Quantum energy of scalar vibrations on a three-dimensional net with coordination 3, 4 and 6 at T = 1/4

The infinite net has sites A to E in each cell (r₁,r₂,r₃). The bonds are A–B, A–B(−1,0,0), A–C, A–D(0,−1,0), B–B(0,0,1), B–C, B–E(0,−1,0), C–D, C–E, D–E(−1,0,0) and their translates, where a bare letter means cell 0. Each site has one displacement u, with mass 1 and a pinning energy (1/2)u². Bonds have energy ½κ(u − u′)², with κ = 1 on every bond. With ħ and Boltzmann's constant 1, bound W, the excess of the quantum over the classical mean energy per mode.

Bounds are rounded outwards (lower ones down, upper ones up), and the gaps between them come from the printed numbers.

W is the mean of g = T(y coth y − 1), y = 2√x, over the eigenvalues x = ω² of D, the matrix of force constants. As a sum of 2Tx/(x + ν²) over Matsubara frequencies ν, g(x) has derivatives of alternating sign. The absolute entries of D map the site weights (1, 2, 1, 1, 1) to (11, 22, 10, 7, 8), at most 11 times as much, so x ≤ 11, and pinning gives x ≥ 1.

Summing the squares in a row of Dᵏ gives the diagonal of D²ᵏ.
At A, D²: 5² + 4×1² = 29; D⁴: 29² + 12² + 11² + 2×9² + 2² + 11×1² = 1283.
At B, D²: 7² + 6×1² = 55; D⁴: 55² + 2×14² + 12² + 3×11² + 2² + 17×1² = 3945.
At C, D²: 5² + 4×1² = 29; D⁴: 29² + 11² + 3×9² + 10×1² = 1215.
At D, D²: 4² + 3×1² = 19; D⁴: 19² + 2×9² + 8² + 2² + 6×1² = 597.
At E, D²: 4² + 3×1² = 19; D⁴: 19² + 11² + 9² + 8² + 2² + 8×1² = 639.

For k = 0, 1, …, the moments mₖ = ⟨xᵏ⟩ begin 1, 5, 151/5, 1033/5, 7679/5, 12101, 99509, 4226093/5. The means of (11 − x)xᵏ begin 6, 124/5, 628/5, 3684/5, 23964/5, 33602. Those of (x − 1)xᵏ begin 4, 126/5, 882/5, 6646/5, 52826/5, 87408, and with both factors 94/5, 504/5, 3056/5, 4056.

A Gauss, Radau or Lobatto rule replaces the spectrum by a few weighted nodes with the same moments up to order K, fixing none, one or both ends of x's range as nodes. The others are the roots of a polynomial that is orthogonal under the weight which vanishes at those ends. The rule integrates a Hermite interpolant of g, whose remainder has one sign, so rules with a node at 1 give lower bounds and the others upper bounds.
K = 1: Lobatto gives (3/5) g(1) + (2/5) g(11) ≈ 0.161 + 0.563, so W ≥ 0.724.
   Gauss gives g(5), so W ≤ 0.869.
K = 2: Radau gives (13/53) g(1) + (40/53) g(63/10) ≈ 0.0659 + 0.7586, so W ≥ 0.824.
   Radau gives (90/103) g(62/15) + (13/103) g(11) ≈ 0.67031 + 0.17775, so W ≤ 0.849.
K = 3: Lobatto gives (866/5125) g(1) + 0.76446 g(252/47) + (441/6625) g(11) ≈ 0.0454 + 0.6941 + 0.0937, so W ≥ 0.8332.
   Gauss, from the roots of 65x² − 695x + 1512, gives 0.5750 g(3.040) + 0.4250 g(7.653) ≈ 0.3585 + 0.4816, so W ≤ 0.8401.
K = 4: Radau, from the roots of 441x² − 5447x + 14868, gives 0.096451 g(1) + 0.61257 g(4.0721) + 0.29098 g(8.2794) ≈ 0.0259 + 0.4653 + 0.3459, so W ≥ 0.8371.
   Radau, from the roots of 433x² − 4081x + 7804, gives 0.4619 g(2.667) + 0.5070 g(6.758) + 0.03107 g(11) ≈ 0.2628 + 0.5323 + 0.0438, so W ≤ 0.8389.
K = 5: Lobatto, from the roots of 2078x² − 22881x + 55124, gives 0.070779 g(1) + 0.529969 g(3.56042) + 0.3802001 g(7.450650) + 0.019052 g(11) ≈ 0.019015 + 0.368037 + 0.423864 + 0.026831, so W ≥ 0.83774.
   Gauss, from the roots of 1189x³ − 19727x² + 95960x − 129692, gives 0.326353 g(2.25423) + 0.499844 g(5.43646) + 0.17380 g(8.9006) ≈ 0.16462 + 0.45787 + 0.21581, so W ≤ 0.83830.
K = 6: Radau, from the roots of 104540x³ − 1902073x² + 10507451x − 17054164, gives 0.043329 g(1) + 0.39971 g(2.9140) + 0.428326 g(6.09392) + 0.128635 g(9.18679) ≈ 0.01164 + 0.24197 + 0.42165 + 0.16279, so W ≥ 0.83805.
   Radau, from the roots of 121460x³ − 1850591x² + 8251427x − 10282148, gives 0.274047 g(2.09542) + 0.4745686 g(4.905988) + 0.2414652 g(8.234814) + 0.009919 g(11) ≈ 0.131054 + 0.407079 + 0.286100 + 0.013969, so W ≤ 0.83821.

Gaps are relative to the last row's midpoint, W ≈ 0.838, and K = 9 is skipped.
K | W ≥ | W ≤ | gap/W
6 | 0.83805 | 0.83821 | 0.019%
7 | 0.838099 | 0.838148 | 0.0058%
8 | 0.838127 | 0.838140 | 0.0016%
10 | 0.8381334 | 0.8381347 | 0.00016%
11 | 0.83813379 | 0.83813419 | 4.8×10⁻⁵%
These rules and 16 exact moments took 0.2 s. The Wigner–Kirkwood series begins 5/3 − 604/225 + 33056/4725 − 70208/3375 ≈ −14.82, with growing terms. Over a range of T, K = 8 gives:
T | W ≥ | W ≤
1 | 0.380493 | 0.380494
1/2 | 0.625001 | 0.625002
1/4 | 0.838127 | 0.838140
1/8 | 0.961651 | 0.961707
1/16 | 1.024141 | 1.024201

Taking diagonal elements on B alone, with moments 1, 7, 55, 458, 3945, 34747, …, bounds its kinetic energy per coordinate: 0.64848522 ≤ ⟨p²/2m⟩ ≤ 0.64848539, where classically it is 1/8.